A spin-1 Coulomb problem with Weyl spin–orbit coupling, in a Zeeman field

In effective atomic units, H = ½p² + 0.6S·p − ½S_z − 1/r, with spin-1 matrices S. Enclose E, the second level with J_z = L_z + S_z = 1, in the 3D continuum.

Bounds are rounded outwards (lower ones down, upper ones up). Gaps and percentages come from the printed numbers.

Without the attraction, H₀ has the lowest band ½p² − √((0.6p_x)² + (0.6p_y)² + (0.6p_z − 0.5)²). At its minimum the spin lies along the field, and the energy is E₀ = −0.6²/2 − 0.5 = −0.68.

Giving 0.225p² to the attraction puts its second level in this sector, n = 2, at −0.125/0.45. Then the band of H₀ − 0.225p² starts at −0.6²/1.1 − 0.5 = −91/110. Together, E ≥ −1.1051.

To prove E ≥ ε, show that H − ε has at most one negative eigenvalue. For a share t of the kinetic energy, write H − ε = [t(p² + λ²)/2 − 1/r] + W. The bracket is diagonal in the Sturmians, which are Coulomb functions with the common exponent λ and ⟨1/r⟩ = 1, here times i^ℓ. Its entries are tλn − 1, with n = radial nodes + ℓ + 1, so only the first few are negative. If W ≥ 0, then W ≥ WP(PWP)⁻¹PW for any projector P (Aronszajn), and with P on a few Sturmians that leaves a finite matrix.

Now P takes all Sturmians with n ≤ N. The upper bound is Rayleigh–Ritz's in the same shells, with its own λ, and both are checked in interval arithmetic.
N | functions | λ | t | lower | upper | gap/binding | seconds, given λ
2 | 4 | 1 | 0.39 | −1.00 | −0.62 | 2.4 | 0.01
3 | 10 | 1 | 0.31 | −0.918 | −0.759 | 0.99 | 0.009
5 | 31 | 1 | 0.233 | −0.853 | −0.8317 | 0.13 | 0.02
7 | 64 | 0.8 | 0.28 | −0.84171 | −0.84006 | 0.010 | 0.01
10 | 136 | 0.8 | 0.28 | −0.840828 | −0.840805 | 1.4e-4 | 0.03
14 | 274 | 0.8 | 0.28 | −0.840816931 | −0.840816872 | 3.7e-7 | 0.08
The binding energy obeys 0.160816872 ≤ E₀ − E ≤ 0.160816931, and relative gaps use its lower end. The earlier lower bound falls short of the best upper one by 164% (shared kinetic energy).

Keeping only the lowest angular momenta, at N = 10 and the same λ, with t searched afresh:
max ℓ | its weight in ψ at N = 14 (uncertified) | lower | upper
0 | 0.0615 | −1.19 | −0.62
1 | 0.2497 | −0.99 | −0.777
2 | 0.3733 | −0.897 | −0.819
3 | 0.2169 | −0.868 | −0.829
4 | 0.0747 | −0.8494 | −0.8361

The best Ritz function's moments (uncertified) are ⟨1/r⟩ ≈ 0.304, ⟨r⟩ ≈ 4.59, ⟨S·p⟩ ≈ −0.713 and ⟨S_z⟩ ≈ 0.950.

Other levels, bounded the same way:
sector | level | lower | upper | level − E ≥ | ≤
J_z = 0 | 1 | −0.95275 | −0.95274 | −0.11194 | −0.11192
J_z = 2 | 1 | −0.85432 | −0.85431 | −0.01351 | −0.01349
J_z = −1 | 1 | −0.77502 | −0.77501 | 0.06579 | 0.06581
J_z = 1 | 1 | −1.26249 | −1.26245 | −0.42168 | −0.42163

Varying a factor on the coupling:
factor | E₀ | binding at least | at most
0.3 | −0.5162 | 0.12836 | 0.12837
0.7 | −0.5882 | 0.14300 | 0.14301
1 | −0.68 | 0.16081 | 0.16082
1.4 | −0.8528 | 0.19171 | 0.19172